Raising a lower bound with T1 and T2 operators, a few at a time: 9 electrons in 7 orbitals of the radical O=[SiH] with its O–Si bond stretched to 3.00 Å

The radical HOSi (SMILES O=[SiH]), with its O–Si bond stretched from 1.51 to 3.00 Å. It lies in the xy plane. Bond lengths in Å: Si–H 1.46. We keep 9 electrons in 7 localized ROHF/def2-SVP orbitals of the doublet, and freeze the other 14. Filled in the mean field: 1 = s(O), 2 = σ(Si–H), 3 = s(Si), 4 = pz(O). Half filled: 5 = p(O). Empty: 6 = pz(Si), 7 = σ*(Si–H).

Let a_p and b_p remove an up and a down electron from orbital p, and E_pq = a_p†a_q + b_p†b_q. Then H = Σ h_pq E_pq + ½ Σ (pq|rs) (E_pq E_rs − δ_qr E_ps) is defined by these rounded integrals, with h_pq = h_qp and (pq|rs) = (qp|rs) = (rs|pq). Any others are set to zero. That can drop small repulsion integrals, apart from their mean field, which we add to h. With that and the rounding, this H is only a model of the active space. Energies are in millihartree.
h11 = −4446, h22 = −2499, h33 = −2437, h44 = −3795, h55 = −3846, h66 = −2164, h77 = −1930, h12 = 8, h13 = −24, h15 = 12, h17 = −34, h23 = −144, h25 = −14, h27 = −71, h35 = 22, h37 = −29, h46 = 119, h57 = 55
(11|11) = 786, (11|22) = 137, (11|33) = 173, (11|44) = 741, (11|55) = 755, (11|66) = 166, (11|77) = 155, (22|22) = 597, (22|33) = 296, (22|44) = 140, (22|55) = 139, (22|66) = 318, (22|77) = 483, (33|33) = 449, (33|44) = 177, (33|55) = 177, (33|66) = 373, (33|77) = 333, (44|44) = 764, (44|55) = 702, (44|66) = 170, (44|77) = 158, (55|55) = 794, (55|66) = 169, (55|77) = 159, (66|66) = 373, (66|77) = 324, (77|77) = 446
(14|14) = 149, (15|15) = 151, (23|23) = 11, (26|26) = 16, (27|27) = 113, (36|36) = 76, (37|37) = 42, (45|45) = 39, (46|46) = 4, (67|67) = 21
(11|12) = −3, (11|13) = 4, (11|17) = 10, (11|23) = −3, (11|25) = 4, (11|27) = 16, (11|35) = −7, (11|37) = −13, (11|46) = −43, (11|57) = −21, (22|12) = 3, (22|17) = −4, (22|23) = 28, (22|25) = −6, (22|27) = −94, (22|35) = 3, (22|37) = 63, (22|46) = 10, (22|57) = 7, (33|13) = −4, (33|15) = −6, (33|27) = 52, (33|35) = 4, (33|37) = −23, (33|46) = 11, (33|57) = 3, (44|13) = 3, (44|17) = 10, (44|23) = −3, (44|25) = 4, (44|27) = 16, (44|35) = −6, (44|37) = −13, (44|46) = −44, (44|57) = −18, (55|12) = −3, (55|13) = 3, (55|17) = 10, (55|23) = −3, (55|25) = 4, (55|27) = 16, (55|35) = −7, (55|37) = −13, (55|46) = −39, (55|57) = −22, (66|13) = −3, (66|15) = −3, (66|23) = 14, (66|27) = 39, (66|35) = 3, (66|37) = 14, (66|46) = 12, (66|57) = 3, (77|13) = −3, (77|15) = −3, (77|17) = −3, (77|23) = 13, (77|25) = −4, (77|27) = −64, (77|35) = 3, (77|37) = 33, (77|46) = 9, (77|57) = 6
(14|16) = −12, (14|36) = 4, (15|17) = −6, (15|37) = 4, (23|27) = 9, (23|37) = 18, (25|27) = 3, (26|36) = 15, (26|67) = 16, (27|37) = −12, (34|36) = 4, (36|67) = 19, (45|56) = −3

E₀ is the lowest energy of this finite-basis H for 9 electrons with total spin 1/2. ⟨H⟩ is linear in the moments γ_pq = ⟨E_pq⟩ and Γ(pq|rs) = ⟨E_pq E_rs⟩ − δ_qr γ_ps, the spin-free one- and two-electron reduced density matrices (RDMs). As H is real, we can take the state to be real, with γ_pq = γ_qp and Γ(pq|rs) = Γ(rs|pq) = Γ(qp|sr). Minimizing ⟨H⟩ over all values of the moments that meet a chosen set of necessary conditions is a semidefinite program, and gives a lower bound (the variational 2-RDM method, or bootstrap).

Our operators are the excitations E_pq, the triplet excitations M_pq = √6 b_p†a_q, the singlet pairs S_pq = b_q a_p + b_p a_q, the triplet pairs T_pq = √6 a_q a_p, the hole pairs S† and T†, and c_p = √2 a_p and c†. The square roots only clear fractions. Averaging a state over all directions of its spin leaves γ and Γ unchanged, so we always do so, for trial states too. Then γ and Γ determine the averages of our operators' products, through ⟨a_p†a_q⟩ = γ_pq/2, ⟨a_p†b_r†b_s a_q⟩ = [2Γ(pq|rs) + Γ(ps|rq)]/6 and ⟨a_p†a_r†a_s a_q⟩ = [Γ(pq|rs) − Γ(ps|rq)]/6, and the same with a and b exchanged.

The N-representability conditions that we impose are:
- Sum rules, two for the number of electrons and one for the total spin: Σ γ_pp = 9, Σ_r Γ(pq|rr) = 8γ_pq and Σ Γ(pq|qp) = −24.
- The square O†O has ⟨O†O⟩ ≥ 0 for every real combination O of the operators in a chosen basis, so that their moment matrix ⟨A†B⟩ is positive semidefinite. It has a block for each type of operator, and the constant 1 counts as type E. Complete blocks give the P (S, T), Q (S†, T†) and G (E, M) conditions.

For a cubic operator O, the three-body terms cancel in the anticommutator {O†, O} = O†O + OO†, which we take as its square. So ⟨{O†, O}⟩ ≥ 0 is one more condition on the same moments (Erdahl). Cubic operators in the basis get blocks of their own, with entries ⟨{A†, B}⟩. The blocks Ec and Ma hold the products E_pq c_r (spin 1/2) and M_pq a_r (spin 3/2), and if complete they give the T2 condition. Sc and Ta hold S_pq c_r (spin 1/2) and T_pq a_r (spin 3/2), and give T1. Not all are independent, as S_pq c_r + S_qr c_p + S_rp c_q = 0.

This H is small enough to diagonalize, so we do that first. To make a trial state, we take the main kets of the exact lowest state, and optimize and round their amplitudes. This trial state, which we don't normalize, gives an upper bound. In its kets, pq creates the singlet pair a_p†b_q† + a_q†b_p†, pp creates a_p†b_p†, and a lone p creates a_p†.
ψ = 100|11 22 33 44 5⟩ − 16|11 22 44 66 5⟩ − 9|11 33 44 77 5⟩ − 3|11 22 44 77 5⟩ − 2|11 23 44 77 5⟩ − 2|11 33 44 66 5⟩ + 2|11 44 66 77 5⟩ + |11 22 37 44 5⟩ − |11 23 44 66 5⟩
Its energy is U ≈ −17936.624, and its correlation energy, counted from its first ket, is 25. The orbitals hold 2.00, 1.98, 1.95, 2.00, 1.00, 0.05 and 0.02 electrons. By the gap we mean U minus the lower bound, and by a gain or loss a rise or fall of the lower bound. We also use E₀ to judge our progress and decide when to stop.

We start with every linear and quadratic operator in the basis. The bound is then −17953.12.

At each step we look for single operators or small groups that would rule out the current minimizer, and shortlist them, mainly by cheap estimates that use ψ. We try each candidate by solving again, and keep the one that raises the bound most per operator. Those that we show or work through are picked afterwards: the winner, and a sample that favours large gains and violations. Choices are made before rounding, and ties or very near ties are broken arbitrarily. Gains, losses and computed bounds follow from the rounded gaps, so a very small gain or loss shows as zero. Moments, matrix entries, weights and other diagnostics are each rounded from unrounded values, so they can disagree in the last digits, or show as zero when small. Numbers are computed in floating point unless they are called proved. Proved bounds are rounded outwards, and the windows between them come from the printed numbers, as do percentages. By the minimizer we mean the optimal moments, taken near their analytic centre if they aren't unique.

In tables, O combines the new operators, and perhaps some already in the basis, so that its square has a negative average at the minimizer.

Steps 1 to 8, showing only what we keep:
step | gap | add | O | ⟨{O†, O}⟩ | in ψ | gain
1 | 16.50 | S66c3 | S66c3 | −0.30 | 0.015 | 4.95
2 | 11.55 | S46c3 | S66c3 + 0.5 S46c3 | −0.25 | 0.015 | 2.82
3 | 8.73 | S66c2 | S66c3 − 0.6 S66c2 | −0.13 | 0.12 | 1.13
4 | 7.60 | S27c6 | S27c6 | −0.025 | 0 | 0.53
5 | 7.07 | S37c6 | S27c6 + 0.9 S37c6 | −0.031 | 0.0006 | 0.41
6 | 6.66 | S77c3 | S66c3 − 0.3 S77c3 − 0.2 S66c2 | −0.028 | 0.018 | 0.55
7 | 6.11 | S33c2 | S66c3 − 0.7 S66c2 − 0.2 S77c3 − 0.1 S33c2 | −0.030 | 0.051 | 0.40
8 | 5.71 | S37c2 | S37c2 − 0.6 S66c3 + 0.2 S66c2 | −0.019 | 0.014 | 0.30

The dual solution is a certificate: it writes ⟨H⟩ as the bound plus nonnegative terms, such as weighted squares. A term's slack is its value in ψ, so the slacks add up to the gap and show where the bound, or ψ, falls short. In a tight certificate, an operator's square can therefore have a large weight only if the operator nearly annihilates ψ. A certificate's split into squares isn't unique, so squares that we quote in different places can come from different splits.

Step 9. The gap is 5.41. We try 30 candidates, and show 6.
Terms with most slack, taking at most one from each block: the square of E22 + 0.95 E77 + 0.72 E33 − 3.94 + … with weight 458 has 1.6; the square of S66c3 − 0.33 S66c2 − 0.29 S37c2 − 0.16 S77c3 + … with weight 35 has 0.7; the square of M27 − 0.7 M23 − 0.5 M77 − 0.49 M33 + … with weight 29 has 0.43.
Gains from some candidates: M75a7 → 0.19; S33c6 and S36c7 → 0.38; S36c2 → 0.17; S37c4 → 0.17; S67c2 → 0.05; T25a7 → 0.06.
A larger group can help where its members can't. So when progress is slow, we may also add many of a block's operators at once, and repeatedly drop those that the certificate needs least. Of the groups along the way that are small enough for one step (never over 14) and keep over 15% of the gain that the pruning starts with, we take the one that gains most per operator. Blocks that are hardly violated or lack fewer than four operators are left out. A dash means that the operators added gain too little to be worth pruning, or that pruning left no such group. In blocks Ec, Ma and Sc the pruning starts from only 64 of the missing operators.
block | lowest eigenvalue if complete | missing operators | gain from all | group left by pruning | its gain | per operator
Ec | −0.075 | 343 | 3.16 | – | – | –
Ma | −0.082 | 147 | 1.76 | M22a7, M32a7, M66a7, M72a7, M73a7, M75a7 | 0.62 | 0.10
Sc | −0.068 | 139 | 2.19 | S22c7, S27c3, S33c7, S37c4, S66c7, S77c2 | 0.59 | 0.10
Ta | −0.052 | 35 | 0.60 | T23a7, T25a7, T26a7, T34a7, T35a6, T36a7 | 0.45 | 0.075
We keep M75a7, which takes two electrons from p(O) and σ*(Si–H) and puts one into σ*(Si–H).

If a square averages to −v at the minimizer, forcing it up to zero should raise the bound by about kv²/2, where k is its stiffness. A new operator often gains more than that, since it allows other squares too. One extra solve gives the stiffness of every square: 1/k = gᵀ(∇²Φ)⁻¹g, where g is the gradient of that average with respect to the independent moments, and Φ = −μ Σ log det is the interior-point solver's barrier, summed over the blocks and scalar inequalities, at the central path's point with μ = gap/200.

Step 10. The gap is 5.22. We try 30 candidates, and show 8.
Slack in each block or other part of the certificate, leaving out any that rounds to zero: E 2.2, M 0.7, S 0.3, S† 1.0, T† 0.3, Sc 0.7.
The minimizer has γ66 = 0.17 (0.05 in ψ). For A = T36a7 and B = T26a7,
⟨{A†, A}⟩ = 6 − 3γ33 − 3γ66 − 3γ77 + Γ(33|66) + Γ(33|77) − Γ(36|63) − Γ(37|73) + Γ(66|77) − Γ(67|76) = −0.003
⟨{A†, B}⟩ = −3γ23 + Γ(23|66) + Γ(23|77) − Γ(26|63) − Γ(27|73) = −0.012, ⟨{B†, B}⟩ = 6 − 3γ22 − 3γ66 − 3γ77 + Γ(22|66) + Γ(22|77) − Γ(26|62) − Γ(27|72) + Γ(66|77) − Γ(67|76) = 0.000
So O = A + 0.9B has ⟨{O†, O}⟩ = −0.025, against 0 in ψ.
Adding T26a7 and T36a7 would give the enlarged matrix the lowest eigenvalue −0.013, whose eigenvector's square has stiffness 870, which suggests a gain of 0.07. They gain 0.13, and separately they gain 0.00 and 0.00.
Other candidates:
add | lowest eigenvector of the enlarged matrix | eigenvalue −v | eigenvector's square in ψ | k | kv²/2 | gain
M42a7 | M42a7 | −0.0081 | 0.0029 | 91 | <0.01 | 0.01
S33c6, S36c7 | 0.9 S36c7 − 0.4 S37c6 + 0.3 S33c6 + 0.2 S27c6 | −0.033 | 0.0002 | 500 | 0.27 | 0.37
S37c4 | 0.9 S27c6 + 0.3 S37c6 + 0.2 S37c4 | −0.0062 | 0.0014 | 3400 | 0.07 | 0.17
S47c5 | 0.8 S27c6 − 0.5 S37c6 − 0.3 S47c5 | −0.010 | 0.0021 | 330 | 0.02 | 0.04
S57c2 | 0.7 S37c2 − 0.6 S57c2 + 0.2 S66c3 − 0.1 S66c2 + … | −0.013 | 0.0043 | 200 | 0.02 | 0.02
S66c5 | 0.9 S66c3 − 0.3 S66c2 − 0.2 S77c3 + 0.03 S66c5 + … | −0.0038 | 0.021 | 2400 | 0.02 | 0.05
S77c2 | 0.8 S66c3 − 0.4 S37c2 − 0.4 S77c2 − 0.3 S66c2 + … | −0.0057 | 0.018 | 5800 | 0.09 | 0.18
We keep S33c6 and S36c7. Since S33c6 takes an electron from the nearly empty pz(Si), and its adjoint puts an electron into the nearly full s(Si), both nearly annihilate ψ, and its square averages to only 0.010 there. The new certificate has S33c6 in the square of S36c7 − 0.33 S27c6 + 0.17 S33c6 + 0.07 S37c6, with weight 29, and its cross terms with S33c6 supply 20 of the coefficient 38 of Γ(36|67) in ⟨H⟩.

Step 11. The gap is 4.85. We try 31 candidates, and show 11.
The minimizer has γ66 = 0.17 (0.05 in ψ) and Γ(36|63) = −0.08 (0.00 in ψ; coefficient 76 in ⟨H⟩, counting every term with this moment). For A = S36c7, B = S33c6 and C = S34c7,
⟨{A†, A}⟩ = 4 − 2γ33 − 2γ66 − 2γ77 + 2Γ(33|66) + Γ(33|77) + 2Γ(36|63) + Γ(66|77) = 0.009
⟨{A†, B}⟩ = 2γ37 − 2Γ(33|37) + 2Γ(36|67) = −0.045, ⟨{B†, B}⟩ = 8 − 8γ33 − 4γ66 + 4Γ(33|33) + 4Γ(33|66) = 0.24
⟨{A†, C}⟩ = −2γ46 + 2Γ(33|46) + 2Γ(34|63) + Γ(46|77) = −0.032, ⟨{B†, C}⟩ = 2Γ(34|67) = −0.02, ⟨{C†, C}⟩ = 4 − 2γ33 − 2γ44 − 2γ77 + 2Γ(33|44) + Γ(33|77) + 2Γ(34|43) + Γ(44|77) = 0.14
So O = A + 0.2B + 0.2C has ⟨{O†, O}⟩ = −0.0082, against 0.0015 in ψ.
Adding S34c7 would give eigenvalue −0.0088 and stiffness 610, so we expect 0.02. It gains 0.13.
Other candidates:
add | eigenvector | −v | in ψ | k | kv²/2 | gain
M64a6 | M64a6 | −0.019 | 0 | 6.7 | <0.01 | 0.00
S24c6 | 0.9 S66c3 − 0.4 S66c2 + 0.2 S24c6 − 0.1 S77c3 + … | −0.0076 | 0.024 | 760 | 0.02 | 0.06
S34c6 | 0.7 S66c3 − 0.6 S34c6 − 0.3 S66c2 − 0.2 S46c3 + … | −0.018 | 0.013 | 110 | 0.02 | 0.03
S37c4 | 0.7 S27c6 − 0.5 S36c7 + 0.4 S37c6 + 0.2 S37c4 + … | −0.0089 | 0.0020 | 2100 | 0.08 | 0.22
S47c3 | 0.8 S27c6 + 0.5 S36c7 + 0.2 S37c6 − 0.2 S47c3 + … | −0.0042 | 0.0011 | 2300 | 0.02 | 0.09
S77c2 | 0.8 S66c3 − 0.3 S66c2 − 0.3 S77c2 − 0.2 S37c2 + … | −0.0038 | 0.019 | 12000 | 0.09 | 0.13
S77c6 | 0.8 S27c6 + 0.6 S37c6 − 0.2 S36c7 + 0.013 S77c6 + … | −0.0010 | 0.00044 | 36000 | 0.02 | 0.04
T23a7 | T23a7 | −0.0046 | 0 | 1800 | 0.02 | 0.04
T23a7, T25a7 | 0.8 T23a7 − 0.6 T25a7 | −0.016 | 0.0019 | 280 | 0.04 | 0.08
T24a7, T26a7, T34a7 | 0.9 T26a7 + 0.4 T24a7 + 0.3 T34a7 | −0.022 | 0.0077 | 300 | 0.07 | 0.13
We keep S37c4, which takes three electrons from s(Si), pz(O) and σ*(Si–H). Since S37c4 takes an electron from the nearly empty σ*(Si–H), and its adjoint puts an electron into the nearly full pz(O), both nearly annihilate ψ, and its square averages to only 0.034 there. The new certificate has S37c4 in the square of S27c6 − 0.45 S36c7 + 0.42 S37c6 + 0.1 S37c4 + …, with weight 53, and its cross terms with S37c4 supply 4.3 of the coefficient 18 of Γ(46|77) in ⟨H⟩.

Step 12. The gap is 4.63. We try 48 candidates, and show 8.
(a) The minimizer has Γ(46|64) = 0.08 (−0.05 in ψ; coefficient 4 in ⟨H⟩) and Γ(66|66) = 0.081 (0.051 in ψ). For A = M64a6,
⟨{A†, A}⟩ = 3γ66 − Γ(44|66) − 2Γ(46|64) − 3Γ(66|66) = −0.058
So O = A has ⟨{O†, O}⟩ = −0.058, against 0 in ψ.
Adding M64a6 would give eigenvalue −0.058 and stiffness 7.1, so we expect 0.01. It gains 0.02.
(b) The minimizer has γ44 = 1.84 (2.00 in ψ). For A = M43a6 and B = M63a6,
⟨{A†, A}⟩ = 3γ44 − 2Γ(33|44) + Γ(33|66) − Γ(34|43) − Γ(36|63) − 2Γ(44|66) − Γ(46|64) = −0.013
⟨{A†, B}⟩ = 3γ46 − 2Γ(33|46) − Γ(34|63) − 3Γ(46|66) = 0.050, ⟨{B†, B}⟩ = 3γ66 − Γ(33|66) − 2Γ(36|63) − 3Γ(66|66) = 0.24
So O = A − 0.2B has ⟨{O†, O}⟩ = −0.023, against 0.0081 in ψ.
Adding M43a6 and M63a6 would give eigenvalue −0.023 and stiffness 25, so we expect 0.01. They gain 0.01.
(c) The minimizer has γ66 = 0.16 (0.05 in ψ) and Γ(36|63) = −0.08 (0.00 in ψ; coefficient 76 in ⟨H⟩). For A = S27c6, B = S36c7, C = S33c6 and D = S36c2,
⟨{A†, A}⟩ = 4 − 2γ22 − 2γ66 − 2γ77 + Γ(22|66) + 2Γ(22|77) + 2Γ(27|72) + Γ(66|77) = 0.0024
⟨{A†, B}⟩ = γ23 − Γ(23|66) − Γ(23|77) − Γ(26|63) − Γ(27|73) = 0.0022, ⟨{B†, B}⟩ = 4 − 2γ33 − 2γ66 − 2γ77 + 2Γ(33|66) + Γ(33|77) + 2Γ(36|63) + Γ(66|77) = 0.0087
⟨{A†, C}⟩ = 4Γ(23|73) = −0.0082, ⟨{B†, C}⟩ = 2γ37 − 2Γ(33|37) + 2Γ(36|67) = −0.0417, ⟨{C†, C}⟩ = 8 − 8γ33 − 4γ66 + 4Γ(33|33) + 4Γ(33|66) = 0.235
⟨{A†, D}⟩ = γ37 − Γ(22|37) − Γ(23|72) − Γ(36|67) − Γ(37|66) = 0.0198, ⟨{B†, D}⟩ = −2γ27 + Γ(27|33) + Γ(27|66) = −0.0068, ⟨{C†, D}⟩ = 2γ23 − 2Γ(23|33) + 2Γ(26|63) = −0.034, ⟨{D†, D}⟩ = 4 − 2γ22 − 2γ33 − 2γ66 + Γ(22|33) + Γ(22|66) + 2Γ(33|66) + 2Γ(36|63) = 0.137
So O = A − 0.9B − 0.2C − 0.2D has ⟨{O†, O}⟩ = −0.0045, against 0.00016 in ψ.
Adding S36c2 would give eigenvalue −0.0036 and stiffness 9100, so we expect 0.06. It gains 0.13.
Gains from other candidates: E24c4, E34c4 and E34c6 → 0.01; M22a3 and M32a3 → 0.20; S26c7 → 0.11; S44c3 → 0.08; S66c5 → 0.04.
We keep S36c2, which takes three electrons from σ(Si–H), s(Si) and pz(Si). The new certificate has S36c2 in the square of S27c6 − 0.78 S36c7 + 0.29 S37c6 − 0.12 S36c2 + …, with weight 37, and its cross terms with S36c2 supply 9.2 of the coefficient 38 of Γ(36|67) in ⟨H⟩.

Step 13. The gap is 4.50. We try 43 candidates, and show 7.
The minimizer has γ55 = 1.08 (1.00 in ψ) and Γ(25|52) = −1.06 (−0.99 in ψ; coefficient 0 in ⟨H⟩). For A = S25c7 and B = S37c2,
⟨{A†, A}⟩ = 4 − 2γ22 − 2γ55 − 2γ77 + 2Γ(22|55) + Γ(22|77) + 2Γ(25|52) + Γ(55|77) = −0.007
⟨{A†, B}⟩ = γ35 − Γ(22|35) − Γ(23|52) − Γ(35|77) − Γ(37|75) = −0.009, ⟨{B†, B}⟩ = 4 − 2γ22 − 2γ33 − 2γ77 + Γ(22|33) + Γ(22|77) + 2Γ(33|77) + 2Γ(37|73) = 0.003
So O = A + 0.6B has ⟨{O†, O}⟩ = −0.017, against 0.0043 in ψ.
Adding S25c7 would give eigenvalue −0.013 and stiffness 78, so we expect 0.01. It gains 0.02.
Other candidates:
add | eigenvector | −v | in ψ | k | kv²/2 | gain
E34c6, E36c4, E63c4 | 0.8 E36c4 − 0.6 E34c6 + 0.2 E63c4 | −0.010 | 0.029 | 1.9 | <0.01 | 0.00
M64a6 | M64a6 | −0.074 | 0 | 7.3 | 0.02 | 0.03
S26c7 | 0.7 S27c6 + 0.6 S26c7 + 0.3 S36c7 + 0.2 S37c6 + … | −0.0039 | 0.00006 | 6200 | 0.05 | 0.09
S34c6 | 0.8 S34c6 − 0.4 S66c3 + 0.3 S46c3 + 0.2 S66c2 + … | −0.025 | 0.0051 | 52 | 0.02 | 0.03
S57c2 | 0.8 S37c2 − 0.6 S57c2 − 0.06 S66c3 + 0.05 S66c2 + … | −0.011 | 0.0030 | 290 | 0.02 | 0.03
S77c2 | 0.8 S66c3 − 0.3 S66c2 − 0.3 S77c2 − 0.2 S37c2 + … | −0.0035 | 0.018 | 13000 | 0.08 | 0.11
We keep S77c2, which takes three electrons from σ(Si–H) and σ*(Si–H). The new certificate has S77c2 in the square of S66c3 − 0.33 S37c2 − 0.31 S66c2 − 0.23 S77c2 + …, with weight 36, and its cross terms with S77c2 supply −22 of the coefficient −58 of γ37 in ⟨H⟩.

Step 14. The gap is 4.39. We try 45 candidates, and show 11.
The minimizer has γ66 = 0.15 (0.05 in ψ). For A = S27c6, B = S26c7 and C = S36c2,
⟨{A†, A}⟩ = 4 − 2γ22 − 2γ66 − 2γ77 + Γ(22|66) + 2Γ(22|77) + 2Γ(27|72) + Γ(66|77) = 0.0019
⟨{A†, B}⟩ = −2 + γ22 + γ66 + γ77 − Γ(22|66) − Γ(22|77) − Γ(26|62) − Γ(27|72) + Γ(67|76) = −0.0034, ⟨{B†, B}⟩ = 4 − 2γ22 − 2γ66 − 2γ77 + 2Γ(22|66) + Γ(22|77) + 2Γ(26|62) + Γ(66|77) = 0.0034
⟨{A†, C}⟩ = γ37 − Γ(22|37) − Γ(23|72) − Γ(36|67) − Γ(37|66) = 0.010, ⟨{B†, C}⟩ = γ37 + Γ(23|72) − Γ(36|67) − Γ(37|66) = 0.012, ⟨{C†, C}⟩ = 4 − 2γ22 − 2γ33 − 2γ66 + Γ(22|33) + Γ(22|66) + 2Γ(33|66) + 2Γ(36|63) = 0.12
So O = A + 0.9B − 0.2C has ⟨{O†, O}⟩ = −0.0050, against 0.00004 in ψ.
Adding S26c7 would give eigenvalue −0.0034 and stiffness 7100, so we expect 0.04. It gains 0.09.
Other candidates:
add | eigenvector | −v | in ψ | k | kv²/2 | gain
E33c6, E44c6, E63c3 | 0.7 E44c6 − 0.7 E33c6 + 0.2 E63c3 | −0.0066 | 0.011 | 13 | <0.01 | 0.01
M43a6, M63a6 | M43a6 − 0.2 M63a6 | −0.024 | 0.0078 | 27 | 0.01 | 0.02
M64a6 | M64a6 | −0.073 | 0 | 7.7 | 0.02 | 0.04
S23c7 | 0.8 S37c2 + 0.4 S23c7 + 0.4 S66c3 − 0.1 S77c3 + … | −0.0048 | 0.0033 | 3700 | 0.04 | 0.10
S27c3 | 0.7 S27c3 − 0.7 S37c2 − 0.3 S66c3 + 0.1 S77c3 + … | −0.010 | 0.0033 | 900 | 0.05 | 0.10
S27c4 | 0.9 S27c6 + 0.4 S27c4 + 0.3 S36c7 − 0.1 S37c6 + … | −0.0062 | 0.0016 | 1800 | 0.03 | 0.10
S34c6 | 0.8 S34c6 − 0.4 S66c3 + 0.3 S46c3 + 0.2 S66c2 + … | −0.025 | 0.0048 | 53 | 0.02 | 0.03
S67c2 | 0.9 S67c2 − 0.4 S27c6 + 0.2 S36c2 − 0.2 S37c6 + … | −0.0078 | 0.00019 | 960 | 0.03 | 0.09
S77c6 | 0.7 S27c6 + 0.6 S37c6 − 0.1 S36c7 + 0.014 S77c6 + … | −0.0010 | 0.00067 | 26000 | 0.01 | 0.04
T23a7 | T23a7 | −0.0061 | 0 | 2200 | 0.04 | 0.08
We keep S23c7, which takes three electrons from σ(Si–H), s(Si) and σ*(Si–H).

Step 15. The gap is 4.29. We try 48 candidates, and show 7.
(a) The minimizer has γ66 = 0.15 (0.05 in ψ). For A = S27c6 and B = S27c4,
⟨{A†, A}⟩ = 4 − 2γ22 − 2γ66 − 2γ77 + Γ(22|66) + 2Γ(22|77) + 2Γ(27|72) + Γ(66|77) = 0.0022
⟨{A†, B}⟩ = −2γ46 + Γ(22|46) + Γ(46|77) = −0.0161, ⟨{B†, B}⟩ = 4 − 2γ22 − 2γ44 − 2γ77 + Γ(22|44) + 2Γ(22|77) + 2Γ(27|72) + Γ(44|77) = 0.041
So O = A + 0.4B has ⟨{O†, O}⟩ = −0.0041, against 0.00086 in ψ.
Adding S27c4 would give eigenvalue −0.0061 and stiffness 2100, so we expect 0.04. It gains 0.10.
(b) The minimizer has Γ(44|44) = 1.70 (2.00 in ψ) and γ66 = 0.15 (0.05 in ψ). For A = S44c6,
⟨{A†, A}⟩ = 8 − 8γ44 − 4γ66 + 4Γ(44|44) + 4Γ(44|66) = −0.027
So O = A has ⟨{O†, O}⟩ = −0.027, against 0.21 in ψ.
Adding S44c6 would give eigenvalue −0.035 and stiffness 8.8, so we expect 0.01. It gains 0.03.
Gains from other candidates: M42a7 and M62a7 → 0.02; M64a6 → 0.03; S23c6 → 0.03; S44c3 → 0.08; T26a7 and T36a7 → 0.10.
We keep S27c4, which takes three electrons from σ(Si–H), pz(O) and σ*(Si–H).

Step 16. The gap is 4.19. We try 29 candidates, and show 7.
The minimizer has γ44 = 1.85 (2.00 in ψ). For A = E42c7,
⟨{A†, A}⟩ = 2γ44 + Γ(22|77) + 2Γ(24|42) − Γ(44|77) = −0.0062
So O = A has ⟨{O†, O}⟩ = −0.0062, against 0.0019 in ψ.
Adding E42c7 would give eigenvalue −0.0062 and stiffness 51, so we expect less than 0.01. It gains 0.01. The new minimizer satisfies this square mainly by moving Γ(24|42) from −1.8316 to −1.8279.
Other candidates:
add | eigenvector | −v | in ψ | k | kv²/2 | gain
M32a7 | M75a7 − 0.3 M32a7 | −0.0052 | 0.0012 | 560 | 0.01 | 0.02
M64a6 | M64a6 | −0.068 | 0 | 6.8 | 0.02 | 0.02
S26c7 | 0.7 S26c7 + 0.6 S36c7 + 0.4 S27c6 + 0.1 S37c6 + … | −0.0050 | 0.00004 | 7800 | 0.10 | 0.13
S34c6 | 0.9 S34c6 + 0.3 S46c3 − 0.3 S66c3 + 0.1 S66c2 + … | −0.020 | 0.0034 | 47 | 0.01 | 0.02
S67c2 | 0.8 S67c2 − 0.4 S36c7 − 0.3 S27c6 − 0.1 S37c6 + … | −0.0085 | 0.00024 | 1300 | 0.05 | 0.13
T26a7, T36a7 | 0.8 T26a7 + 0.6 T36a7 | −0.0094 | 0 | 2500 | 0.11 | 0.17
We keep S26c7, which takes three electrons from σ(Si–H), pz(Si) and σ*(Si–H). The new certificate has S26c7 in the square of S36c7 + 0.77 S26c7 + 0.52 S27c6 + 0.13 S37c6 + …, with weight 24, and its cross terms with S26c7 supply −70 of the coefficient −288 of γ23 in ⟨H⟩.

Step 17. The gap is 4.06. We try 49 candidates, and show 6.
Gains from some candidates: E43c6 and E46c3 → 0.01; M64a6 → 0.01; S22c6 → 0.07; S44c3 → 0.09; S46c2 → 0.08; S66c7 → 0.05.
We again add many operators at once and prune them. In blocks Ec, Ma and Sc the pruning starts from only 64 of the missing operators.
block | lowest eigenvalue if complete | missing operators | gain from all | group left by pruning | its gain | per operator
Ec | −0.067 | 343 | 2.18 | E11c4, E22c6, E33c4, E33c6, E42c7, E44c4, E44c6, E55c4, E55c6, E63c3, E66c4, E66c6, E77c6 | 0.20 | 0.015
Ma | −0.062 | 146 | 0.96 | M22a3, M22a7, M32a3, M72a7 | 0.33 | 0.083
Sc | −0.074 | 131 | 0.96 | S22c7, S33c7, S46c2, S66c7 | 0.39 | 0.10
Ta | −0.019 | 35 | 0.30 | T26a7, T36a7 | 0.18 | 0.090
We keep S22c7, S33c7, S46c2 and S66c7.

Step 18. The gap is 3.67. We try 45 candidates, and show 5.
Gains from some candidates: E42c7 → 0.00; M64a6 → 0.01; S36c5 → 0.03; S44c3 → 0.09; T26a7 and T36a7 → 0.14.
We again add many operators at once and prune them. In blocks Ec, Ma and Sc the pruning starts from only 64 of the missing operators.
block | lowest eigenvalue if complete | missing operators | gain from all | group left by pruning | its gain | per operator
Ec | −0.077 | 343 | 1.95 | – | – | –
Ma | −0.070 | 146 | 0.83 | M22a3, M32a3 | 0.21 | 0.11
Sc | −0.078 | 127 | 0.57 | S22c6, S44c3, S55c7 | 0.18 | 0.060
Ta | −0.016 | 35 | 0.24 | T26a7, T36a7 | 0.14 | 0.070
We keep M22a3 and M32a3.

Step 19. The gap is 3.46. We try 47 candidates, and show 9.
Terms with most slack: the square of E22 + 0.91 E77 + 0.7 E33 − 3.83 + … with weight 426 has 1.0; the square of S66c3 + 0.39 S22c7 − 0.29 S66c2 − 0.18 S33c7 + … with weight 37 has 0.6.
The minimizer has Γ(77|77) = 0.033 (0.020 in ψ). For A = M73a7 and B = M75a7,
⟨{A†, A}⟩ = 3γ77 − Γ(33|77) − 2Γ(37|73) − 3Γ(77|77) = −0.0007
⟨{A†, B}⟩ = −Γ(35|77) − 2Γ(37|75) = −0.0029, ⟨{B†, B}⟩ = 3γ77 − Γ(55|77) − 2Γ(57|75) − 3Γ(77|77) = 0
So O = A + 0.9B has ⟨{O†, O}⟩ = −0.0059, against 0.00047 in ψ.
Adding M73a7 would give eigenvalue −0.0038 and stiffness 900, so we expect 0.01. It gains 0.04.
Other candidates:
add | eigenvector | −v | in ψ | k | kv²/2 | gain
M32a7 | 0.7 M75a7 − 0.4 M22a3 − 0.4 M32a3 − 0.3 M32a7 | −0.0067 | 0.00079 | 830 | 0.02 | 0.08
M64a6 | M64a6 | −0.057 | 0 | 6.4 | 0.01 | 0.01
M72a7 | 0.6 M72a7 + 0.5 M22a3 + 0.4 M75a7 + 0.4 M32a3 | −0.0035 | 0.00013 | 5200 | 0.03 | 0.06
S22c6 | 0.8 S26c7 − 0.6 S27c6 − 0.2 S27c4 + 0.09 S22c6 + … | −0.0043 | 0.0019 | 3500 | 0.03 | 0.07
S36c5 | 0.7 S36c7 − 0.6 S27c6 + 0.3 S26c7 + 0.1 S36c5 + … | −0.0017 | 0.00032 | 9300 | 0.01 | 0.03
S44c3 | 0.9 S66c3 − 0.2 S66c2 − 0.2 S77c3 + 0.04 S44c3 + … | −0.0085 | 0.023 | 720 | 0.03 | 0.09
S55c7 | S55c7 − 0.2 S66c3 − 0.05 S22c7 + 0.05 S66c2 + … | −0.0069 | 0.00063 | 100 | <0.01 | 0.00
T26a7, T36a7 | 0.8 T26a7 + 0.6 T36a7 | −0.0080 | 0 | 1500 | 0.05 | 0.07
We keep S44c3, which takes three electrons from s(Si) and pz(O).

Step 20. The gap is 3.37. We try 43 candidates, and show 12.
(a) The minimizer has γ66 = 0.14 (0.05 in ψ). For A = T26a7 and B = T36a7,
⟨{A†, A}⟩ = 6 − 3γ22 − 3γ66 − 3γ77 + Γ(22|66) + Γ(22|77) − Γ(26|62) − Γ(27|72) + Γ(66|77) − Γ(67|76) = −0.001
⟨{A†, B}⟩ = −3γ23 + Γ(23|66) + Γ(23|77) − Γ(26|63) − Γ(27|73) = −0.008, ⟨{B†, B}⟩ = 6 − 3γ33 − 3γ66 − 3γ77 + Γ(33|66) + Γ(33|77) − Γ(36|63) − Γ(37|73) + Γ(66|77) − Γ(67|76) = 0.002
So O = A + 0.8B has ⟨{O†, O}⟩ = −0.013, against 0 in ψ.
Adding T26a7 and T36a7 would give eigenvalue −0.0082 and stiffness 1400, so we expect 0.05. They gain 0.07, and separately they gain 0.00 and 0.00.
(b) The minimizer has Γ(33|44) = 3.66 (3.89 in ψ) and γ66 = 0.14 (0.05 in ψ). For A = S34c6 and B = S46c3,
⟨{A†, A}⟩ = 4 − 2γ33 − 2γ44 − 2γ66 + 2Γ(33|44) + Γ(33|66) + 2Γ(34|43) + Γ(44|66) = 0.059
⟨{A†, B}⟩ = −2 + γ33 + γ44 + γ66 − Γ(33|44) − Γ(34|43) + Γ(36|63) − Γ(44|66) − Γ(46|64) = −0.166, ⟨{B†, B}⟩ = 4 − 2γ33 − 2γ44 − 2γ66 + Γ(33|44) + Γ(33|66) + 2Γ(44|66) + 2Γ(46|64) = 0.35
So O = A + 0.5B has ⟨{O†, O}⟩ = −0.020, against 0.0014 in ψ.
Adding S34c6 would give eigenvalue −0.025 and stiffness 51, so we expect 0.02. It gains 0.02.
(c) The minimizer has Γ(77|77) = 0.033 (0.020 in ψ) and Γ(55|77) = 0.032 (0.020 in ψ). For A = M75a7 and B = M32a7,
⟨{A†, A}⟩ = 3γ77 − Γ(55|77) − 2Γ(57|75) − 3Γ(77|77) = 0
⟨{A†, B}⟩ = −Γ(23|75) − 2Γ(25|73) = 0.015, ⟨{B†, B}⟩ = 3γ33 − 2Γ(22|33) + Γ(22|77) − Γ(23|32) − Γ(27|72) − 2Γ(33|77) − Γ(37|73) = 0.049
So O = A − 0.3B has ⟨{O†, O}⟩ = −0.0046, against 0.0013 in ψ.
Adding M32a7 would give eigenvalue −0.0071 and stiffness 780, so we expect 0.02. It gains 0.08.
Gains from other candidates: M43a6 and M63a6 → 0.01; M64a6 → 0.01; M72a7 → 0.06; S22c6 → 0.07; S24c7 → 0.03; S77c6 → 0.03; T25a6 and T26a7 → 0.00; T25a7 and T35a7 → 0.00; T35a6 and T36a7 → 0.00.
We keep M32a7, which takes two electrons from σ(Si–H) and σ*(Si–H) and puts one into s(Si). The new certificate has M32a7 in the square of M22a3 + 0.81 M32a3 − 0.38 M75a7 + 0.26 M32a7, with weight 15, and its cross terms with M32a7 supply −19 of the coefficient −46 of Γ(33|37) in ⟨H⟩.

Step 21. The gap is 3.29. We try 48 candidates, and show 6.
add | eigenvector | −v | in ψ | k | kv²/2 | gain
M64a6 | M64a6 | −0.061 | 0 | 6.2 | 0.01 | 0.01
M73a7 | 0.7 M73a7 + 0.7 M75a7 − 0.2 M22a3 − 0.1 M32a3 + … | −0.0075 | 0.00027 | 730 | 0.02 | 0.06
S22c6 | 0.8 S26c7 − 0.6 S27c6 − 0.2 S27c4 + 0.09 S22c6 + … | −0.0040 | 0.0018 | 3600 | 0.03 | 0.06
S34c6 | 0.8 S34c6 − 0.4 S66c3 + 0.3 S46c3 + 0.2 S66c2 + … | −0.024 | 0.0057 | 48 | 0.01 | 0.02
S34c7 | 0.8 S36c7 − 0.4 S26c7 + 0.3 S27c6 + 0.2 S34c7 + … | −0.0060 | 0.0017 | 510 | 0.01 | 0.05
T26a7, T36a7 | 0.8 T26a7 + 0.6 T36a7 | −0.0068 | 0 | 1400 | 0.03 | 0.05
We keep M73a7, which takes two electrons from s(Si) and σ*(Si–H) and puts one into σ*(Si–H). The new certificate has M73a7 in the square of M22a3 − 0.86 M73a7 + 0.83 M32a3 + 0.3 M32a7 + …, with weight 13, and its cross terms with M73a7 supply 20 of the coefficient 36 of Γ(23|73) in ⟨H⟩.

Step 22. The gap is 3.23. We try 39 candidates, and show 10.
(a) The minimizer has Γ(33|44) = 3.66 (3.89 in ψ) and γ66 = 0.14 (0.05 in ψ). For A = S34c6 and B = S46c3,
⟨{A†, A}⟩ = 4 − 2γ33 − 2γ44 − 2γ66 + 2Γ(33|44) + Γ(33|66) + 2Γ(34|43) + Γ(44|66) = 0.059
⟨{A†, B}⟩ = −2 + γ33 + γ44 + γ66 − Γ(33|44) − Γ(34|43) + Γ(36|63) − Γ(44|66) − Γ(46|64) = −0.168, ⟨{B†, B}⟩ = 4 − 2γ33 − 2γ44 − 2γ66 + Γ(33|44) + Γ(33|66) + 2Γ(44|66) + 2Γ(46|64) = 0.35
So O = A + 0.5B has ⟨{O†, O}⟩ = −0.022, against 0.0014 in ψ.
Adding S34c6 would give eigenvalue −0.022 and stiffness 42, so we expect 0.01. It gains 0.02.
(b) The minimizer has γ66 = 0.14 (0.05 in ψ) and Γ(26|62) = −0.12 (−0.05 in ψ; coefficient 16 in ⟨H⟩). For A = S26c7, B = S27c6, C = S27c4 and D = S22c6,
⟨{A†, A}⟩ = 4 − 2γ22 − 2γ66 − 2γ77 + 2Γ(22|66) + Γ(22|77) + 2Γ(26|62) + Γ(66|77) = 0.0011
⟨{A†, B}⟩ = −2 + γ22 + γ66 + γ77 − Γ(22|66) − Γ(22|77) − Γ(26|62) − Γ(27|72) + Γ(67|76) = 0, ⟨{B†, B}⟩ = 4 − 2γ22 − 2γ66 − 2γ77 + Γ(22|66) + 2Γ(22|77) + 2Γ(27|72) + Γ(66|77) = 0.0023
⟨{A†, C}⟩ = γ46 − Γ(22|46) − Γ(24|62) + Γ(47|76) = 0.0042, ⟨{B†, C}⟩ = −2γ46 + Γ(22|46) + Γ(46|77) = −0.007, ⟨{C†, C}⟩ = 4 − 2γ22 − 2γ44 − 2γ77 + Γ(22|44) + 2Γ(22|77) + 2Γ(27|72) + Γ(44|77) = 0.042
⟨{A†, D}⟩ = 2γ27 − 2Γ(22|27) + 2Γ(26|67) = −0.035, ⟨{B†, D}⟩ = −4γ27 + 4Γ(22|27) + 2Γ(27|66) = 0.024, ⟨{C†, D}⟩ = 2Γ(27|64) = 0.009, ⟨{D†, D}⟩ = 8 − 8γ22 − 4γ66 + 4Γ(22|22) + 4Γ(22|66) = 0.53
So O = A − 0.7B − 0.2C + 0.1D has ⟨{O†, O}⟩ = −0.0052, against 0.0028 in ψ.
Adding S22c6 would give eigenvalue −0.0038 and stiffness 4300, so we expect 0.03. It gains 0.06.
(c) The minimizer has γ66 = 0.14 (0.05 in ψ). For A = T26a7 and B = T36a7,
⟨{A†, A}⟩ = 6 − 3γ22 − 3γ66 − 3γ77 + Γ(22|66) + Γ(22|77) − Γ(26|62) − Γ(27|72) + Γ(66|77) − Γ(67|76) = 0.0019
⟨{A†, B}⟩ = −3γ23 + Γ(23|66) + Γ(23|77) − Γ(26|63) − Γ(27|73) = −0.0055, ⟨{B†, B}⟩ = 6 − 3γ33 − 3γ66 − 3γ77 + Γ(33|66) + Γ(33|77) − Γ(36|63) − Γ(37|73) + Γ(66|77) − Γ(67|76) = 0.003
So O = A + 0.9B has ⟨{O†, O}⟩ = −0.0056, against 0 in ψ.
Adding T26a7 and T36a7 would give eigenvalue −0.0032 and stiffness 2000, so we expect 0.01. They gain 0.02, though neither helps alone.
Gains from other candidates: M43a6 → 0.01; M64a6 → 0.02; S23c6 → 0.03; S24c7 → 0.04; S34c7 → 0.04; S36c5 → 0.03; S47c2 → 0.04.
We keep S22c6, which takes three electrons from σ(Si–H) and pz(Si).

At steps 19 and 21 we also tried adding many operators at once and pruning them, but got no better small group. With 27 operators added, the bound is −17939.79 and the gap is 3.17. We stop here, after trying two more steps and undoing them, because they gain little per operator. The first one's best candidate, S34c7, would gain only 0.04. Adding many operators at once and pruning them gives no better small group.

To judge what completing one block would gain, we can add up kv²/2 over the negative eigenvectors that it would have at the last minimizer:
block | lowest eigenvalue | Σ kv²/2 | gain
Ma | −0.087 | 0.18 | 0.46
Sc | −0.066 | 0.09 | 0.41
Ta | −0.015 | 0.02 | 0.08
Completing every cubic block would leave a gap of 1.445.

To see which of the first 18 choices still matter, we take each out of the final basis in turn:
operators | gain when added | loss if removed now
S66c3 | 4.95 | 9.30
S46c3 | 2.82 | 1.77
S66c2 | 1.13 | 1.59
S27c6 | 0.53 | 1.13
S37c6 | 0.41 | 0.42
S77c3 | 0.55 | 0.50
S33c2 | 0.40 | 0.25
S37c2 | 0.30 | 0.11
M75a7 | 0.19 | 0.32
S33c6, S36c7 | 0.37 | 0.35
S37c4 | 0.22 | 0.25
S36c2 | 0.13 | 0.18
S77c2 | 0.11 | 0.06
S23c7 | 0.10 | 0.19
S27c4 | 0.10 | 0.22
S26c7 | 0.13 | 0.08
S22c7, S33c7, S46c2, S66c7 | 0.39 | 0.47
M22a3, M32a3 | 0.21 | 0.33

Call an orbital full if it holds over 1.5 electrons in ψ, empty if under 0.5, and otherwise half-full. This is what the bound loses when a whole class of operators is taken out of the basis, leaving aside the constant and any linear operators:
block | takes electrons from | puts them into | operators | loss
Ma | full, full | full | 2 | 0.33
Ma | empty, full | full | 1 | 0.10
Ma | empty, full | empty | 1 | 0.06
Ma | empty, half-full | empty | 1 | 0.32
Sc | empty, full, full | – | 11 | 3.65
Sc | empty, empty, full | – | 8 | 12.33
Sc | full, full, full | – | 2 | 0.34
Sc | empty, empty, empty | – | 1 | 0.17

The sum-of-squares certificate for the conditions that we chose, rounded to rational numbers and verified in exact arithmetic, proves E₀ ≥ −17939.80. These are some of its main squares:
weight | operator | slack
429 | E22 + 0.91 E77 + 0.7 E33 − 3.89 + … | 0.98
101 | M27 + 0.29 M22 + 0.23 M77 − 0.14 M23 + … | 0.17
89 | S33† + 0.51 S23† + 0.24 S22† + 0.17 S66† + … | 0.11
51 | S77 + 0.35 S66 − 0.17 S27 + 0.11 S22 + … | 0.18
37 | S66c3 + 0.39 S22c7 − 0.28 S66c2 − 0.17 S77c3 + … | 0.58
29 | S37c2 + 0.98 S23c7 + 0.55 S22c7 − 0.4 S33c7 + … | 0.04
The sum E22 + E77 counts the electrons in σ(Si–H) and σ*(Si–H) together, and that number fluctuates much less than its parts: its variance is 0.0062 in ψ, against 0.035 for E22 alone.
To see why S33† and S66† go together, note that S33†|11 22 44 66 5⟩ = S66†|11 22 33 44 5⟩. These kets have amplitudes −16 and 100 in ψ, so they cancel in S33† + 0.16 S66†. Its square averages to 0.0038 in ψ, against 0.10 for S33† alone.
Note that S77|11 33 44 77 5⟩ = S22|11 22 33 44 5⟩. These kets have amplitudes −9 and 100 in ψ, so they cancel in S77 + 0.09 S22. Its square averages to 0.0067 in ψ, against 0.039 for S77 alone.

With the trial state, we have proved −17939.80 ≤ E₀ ≤ −17936.62, a window of 3.18, or 13% of ψ's correlation energy. Our earlier diagonalization gave E₀ ≈ −17936.95, so the lower bound is off by 2.85 and the upper by 0.33.